Two-electron density-matrix bounds for thiirene (C₂H₂S), (12e, 12o)

The model geometry is planar C2v, with these bond lengths in Å: C1–C2 1.28; each C–S 1.84; C1–H1, C2–H2 1.08. Angle: H1–C1–C2 152°. H is the Coulomb Hamiltonian of 12 electrons in the 12 natural orbitals of a ¹A₁ CASSCF/def2-SVP solution, with 9 inner orbitals (5 a₁, 2 b₁, 2 b₂) kept full. This finite model is defined by its integrals in double precision, and its lower bounds say nothing about the continuum.

Orbitals (C2v labels; main atomic weights):
1 (a₁): σ(C1–C2); C 2s 62%, C 2p 21%
2 (b₂): σ(C–H); H 1s 40%, C 2p 34%
3 (a₁): σ(C–C, C–H); C 2p 64%, H 1s 32%
4 (b₂): mixed; S 3p 64%, C 2p 27%
5 (a₁): σ(C–S); C 2p 57%, S 3p 40%
6 (b₁): π(C1–C2); C 2p 98%
7 (a₂): π*(C1–C2); C 2p 99%
8 (b₂): σ*(C–S); C 2p 53%, S 3p 35%
9 (a₁): σ*(C–S); S 3p 47%, C 2p 24%
10 (b₂): σ*(C–C, C–H); C 2s 54%, H 1s 25%
11 (a₁): σ*(C–H); H 1s 54%, C 2p 23%
12 (b₂): σ*(C–C, C–H); C 2p 60%, H 1s 29%

The determinant Φ with occupations |222222000000⟩ lies at −474.1258 hartree. E is H's lowest singlet eigenvalue, in millihartree (mEh) from there, and −E will be called the correlation energy. How closely does each positivity condition bound E, and what does it forbid?

Energy bounds are rounded outwards (lower ones down, upper ones up). The gaps and percentages that follow come from the printed numbers, and are rounded down where marked ≥.

⟨H⟩ is linear in the one- and two-electron density matrices (the moments), so its minimum under conditions that every state obeys is a lower bound, here certified in interval arithmetic. The minimizing moments are called the optimum. With annihilators a, occupations n = a†a and their total N, ⟨B†B⟩ ≥ 0 for any linear combination B of monomials aa (D), a†a† (Q) or a†a (G). For aaa (T1) or a†aa (T2), the three-electron terms cancel in ⟨B†B + BB†⟩ ≥ 0. The moments are spin-invariant, and obey the sum rules ⟨X(N − 12)⟩ = ⟨XS_z⟩ = 0 for X = 1 or a†a. So the 12 electrons form 21 singlet and 45 triplet pairs, as do the 12 holes. The 1,692 distinct moments fill blocks of these sizes.
operators | A₁ | A₂ | B₁ | B₂
D, Q, spin 0 | 32 | 10 | 10 | 26
D, Q, spin 1 | 20 | 10 | 10 | 26
G, spin 0 | 52 | 20 | 20 | 52
G, spin 1 | 52 | 20 | 20 | 52
T1, spin 1/2 | 185 | 101 | 101 | 185
T1, spin 3/2 | 65 | 45 | 45 | 65
T2, spin 1/2 | 560 | 304 | 304 | 560
T2, spin 3/2 | 250 | 146 | 146 | 250

H couples Φ by V = 149 mEh to a function with occupations |222220200000⟩ that lies Δ = 716 above it, so those two alone reach about Δ/2 − √(V² + Δ²/4) = −30. Full CI (58,016 ¹A₁ functions) gives a state Ψ with the leading weights |222222000000⟩ 0.893, |222220200000⟩ 0.023, |222112011000⟩ 0.012, |222022020000⟩ 0.0082, |222211110000⟩ 0.0080, |122221100100⟩ 0.0050 and occupations 1.983, 1.979, 1.977, 1.959, 1.953, 1.924, 0.076, 0.055, 0.033, 0.025, 0.021, 0.015. Ψ proves E ≤ −169.033 and is numerically exact, so a lower bound's gap to that is its own slack. Among cheaper upper bounds, CISD (227 functions) gives −154.3, CISDT (1,647 functions) gives −155.8 and CISDTQ (7,442 functions) gives −168.36.

In the ladder, Pauli caps each spin orbital at one electron. An eigenvalue is the least value of a condition's mean square over B with coefficients of norm 1, and the last column has those below −10⁻⁵ of the next two conditions, at each optimum.
conditions | E ≥ | gap | gap over −E | seconds | eigenvalues
D | −10473 | 10303.967 | 6096% | 2.0 | Q −4.9, G −29
D+Pauli | −7551 | 7381.967 | 4367% | 2.0 | Q −1.0, G −8.4
DQ | −3954 | 3784.967 | 2239% | 2.3 | G −5.0, T1 −0.50
DG | −221.0 | 51.967 | 31% | 2.7 | Q −0.058, T1 −0.058
DQG | −211.9 | 42.867 | 25% | 3.0 | T1 −0.013, T2 −0.019
DQG+T1 | −186.09 | 17.057 | 10% | 10 | T2 −0.0048
DQG+T2 | −170.466 | 1.433 | 0.85% | 87 | –
DQG+T1+T2 | −170.466 | 1.433 | 0.85% | 89 | –

D alone lets orbital 2 [σ(C–H)] hold 5.06 electrons, and Pauli closes 28% of the D gap.

The D+Pauli optimum violates Q, for example on orbital 4 [mixed]. For B = a†₄↑a†₄↓, B†B = (1−n₄↑)(1−n₄↓) = 1 − n₄↑ − n₄↓ + n₄↑n₄↓ has the mean 0.010 in Ψ, but −0.900 in that optimum. In all, Q closes 49% of the D+Pauli gap. Imposing this inequality alone gives E ≥ −7464, or 2.4% of the gain from Q.

The DQ optimum violates G, for example on orbitals 3 [σ(C–C, C–H)] and 11 [σ*(C–H)]. Take B₁ = a†₁₁↑a₃↓ and B₂ = a†₃↑a₁₁↓.
rounded mean of | Ψ | DQ
B₁†B₁ = n₃↓(1−n₁₁↑) = n₃↓ − n₃↓n₁₁↑ | 0.981 | −0.075
B₂†B₂ = (1−n₃↑)n₁₁↓ = n₁₁↓ − n₃↑n₁₁↓ | 0.004 | −0.075
B₁†B₂ = a†₃↓a₁₁↑a†₃↑a₁₁↓ = −a†₃↑a†₃↓a₁₁↓a₁₁↑ | 0.044 | 0.939
The last column's −0.075 for B₁ is already impossible, and the cross term makes it worse. For B = B₁ − B₂, ⟨B†B⟩ = −0.075 − 0.075 − 2×0.939 = −2.028, against 0.897 in Ψ. In all, G closes 99% of the DQ gap. Imposing this 2×2 block alone gains next to nothing. All of G on these 2 orbitals gains next to nothing.

The DG optimum violates Q, for example on orbitals 4 [mixed] and 8 [σ*(C–S)]. Take B₁ = a†₈↑a†₈↓ and B₂ = a†₄↑a†₄↓.
rounded mean of | Ψ | DG
B₁†B₁ = (1−n₈↑)(1−n₈↓) = 1 − n₈↑ − n₈↓ + n₈↑n₈↓ | 0.958 | 0.956
B₂†B₂ = (1−n₄↑)(1−n₄↓) = 1 − n₄↑ − n₄↓ + n₄↑n₄↓ | 0.010 | 0.007
B₁†B₂ = a₈↓a₈↑a†₄↑a†₄↓ = a†₄↑a†₄↓a₈↓a₈↑ | −0.092 | −0.131
In the last column the cross term's size exceeds the Cauchy–Schwarz limit √(0.956×0.007) = 0.082. For B = B₁ + 5B₂, ⟨B†B⟩ = 0.956 + 25×0.007 − 10×0.131 = −0.179, against 0.288 in Ψ. In all, Q closes 18% of the DG gap. Imposing this 2×2 block alone gives E ≥ −220.8, or 2.2% of the gain from Q. All of Q on these 2 orbitals gives E ≥ −220.8, or 2.2% of that gain.

The DQG optimum violates T1, for example on orbitals 4 [mixed], 5 [σ(C–S)], 6 [π(C1–C2)], 7 [π*(C1–C2)] and 9 [σ*(C–S)]. Take B₁ = a₇↑a₅↑a₄↑ and B₂ = a₉↑a₆↑a₅↑ (braces are anticommutators).
rounded mean of | Ψ | DQG
{B₁†, B₁} = n₄↑n₅↑n₇↑ + (1−n₄↑)(1−n₅↑)(1−n₇↑) = 1 − n₄↑ − n₅↑ − n₇↑ + n₄↑n₅↑ + n₄↑n₇↑ + n₅↑n₇↑ | 0.0356 | 0.0389
{B₂†, B₂} = n₅↑n₆↑n₉↑ + (1−n₅↑)(1−n₆↑)(1−n₉↑) | 0.0066 | 0.0007
{B₁†, B₂} = −[n₅↑ + (1−n₅↑)]a†₄↑a†₇↑a₉↑a₆↑ = −a†₄↑a†₇↑a₉↑a₆↑ | 0.0078 | 0.0117
In the last column the cross term's size exceeds the Cauchy–Schwarz limit √(0.0389×0.0007) = 0.0052. For B = B₁ − 3B₂, ⟨B†B + BB†⟩ = 0.0389 + 9×0.0007 − 6×0.0117 = −0.0250, against 0.0482 in Ψ. In all, T1 closes 60% of the DQG gap. Imposing this 2×2 block alone gains next to nothing. All of T1 on these 5 orbitals gains next to nothing.

The DQG optimum violates T2, for example on orbitals 5 [σ(C–S)], 6 [π(C1–C2)], 7 [π*(C1–C2)] and 8, 9 [σ*(C–S)]. Take B₁ = a†₆↓a₉↑a₈↑ and B₂ = a†₇↓a₉↑a₅↑.
rounded mean of | Ψ | DQG
{B₁†, B₁} = (1−n₆↓)n₈↑n₉↑ + n₆↓(1−n₈↑)(1−n₉↑) = n₆↓ − n₆↓n₈↑ − n₆↓n₉↑ + n₈↑n₉↑ | 0.9256 | 0.9223
{B₂†, B₂} = n₅↑(1−n₇↓)n₉↑ + (1−n₅↑)n₇↓(1−n₉↑) | 0.0077 | 0.0016
{B₁†, B₂} = [n₉↑ + (1−n₉↑)]a†₇↓a†₈↑a₆↓a₅↑ = a†₇↓a†₈↑a₆↓a₅↑ | 0.0523 | 0.0677
In the last column the cross term's size exceeds the Cauchy–Schwarz limit √(0.9223×0.0016) = 0.0384. For B = B₁ − 9B₂, ⟨B†B + BB†⟩ = 0.9223 + 81×0.0016 − 18×0.0677 = −0.1667, against 0.6079 in Ψ. In all, T2 closes 97% of the DQG gap. Imposing this 2×2 block alone gains next to nothing. All of T2 on these 5 orbitals gives E ≥ −211.3, or 1.4% of the gain from T2.

T2 closes 92% of the DQG+T1 gap. Its eigenvalue −0.0048 at that optimum belongs to B = 0.26 a†₇↑a₁₀↑a₆↑ + 0.21 a†₈↑a₁₀↑a₅↑ − 0.18 a†₈↑a₉↑a₄↑ + 0.18 a†₇↓a₁₀↓a₆↑ + 0.17 a†₁↓a₂↓a₂↑ + …

The optima's moments, here and above, are uncertified. In this selection, n with no arrow counts both spins, and S is an orbital's spin.
rounded mean of | Ψ | DQG+T1+T2 | DQG+T1 | DQG | DQ
n₁ | 1.983 | 1.983 | 1.980 | 1.973 | 1.000
n₂ | 1.979 | 1.978 | 1.974 | 1.969 | 1.000
n₃ | 1.977 | 1.976 | 1.973 | 1.973 | 1.000
n₄ | 1.959 | 1.957 | 1.950 | 1.942 | 1.000
n₅ | 1.953 | 1.951 | 1.947 | 1.945 | 1.000
n₆ | 1.924 | 1.923 | 1.913 | 1.906 | 1.000
n₇ | 0.076 | 0.078 | 0.085 | 0.094 | 1.000
n₈ | 0.055 | 0.057 | 0.068 | 0.068 | 1.000
n₉ | 0.033 | 0.034 | 0.040 | 0.047 | 1.000
n₁₀ | 0.025 | 0.026 | 0.030 | 0.033 | 1.000
n₁₁ | 0.021 | 0.022 | 0.025 | 0.031 | 1.000
n₁₂ | 0.015 | 0.015 | 0.015 | 0.020 | 1.000
a†₇↑a†₇↓a₆↓a₆↑ | −0.153 | −0.154 | −0.153 | −0.154 | −0.012
a†₈↑a†₈↓a₄↓a₄↑ | −0.092 | −0.093 | −0.106 | −0.125 | 0.024
a†₉↑a†₉↓a₅↓a₅↑ | −0.063 | −0.064 | −0.077 | −0.100 | −0.110
S₆·S₇ | −0.011 | −0.010 | −0.010 | −0.010 | 0.276
S₄·S₈ | −0.008 | −0.007 | −0.007 | −0.006 | −0.061

So −170.466 ≤ E ≤ −169.033. CISD provably holds at least 154.3/211.9 ≥ 72.8% of the correlation energy by DQG, and 154.3/170.466 ≥ 90.5% by DQG+T1+T2.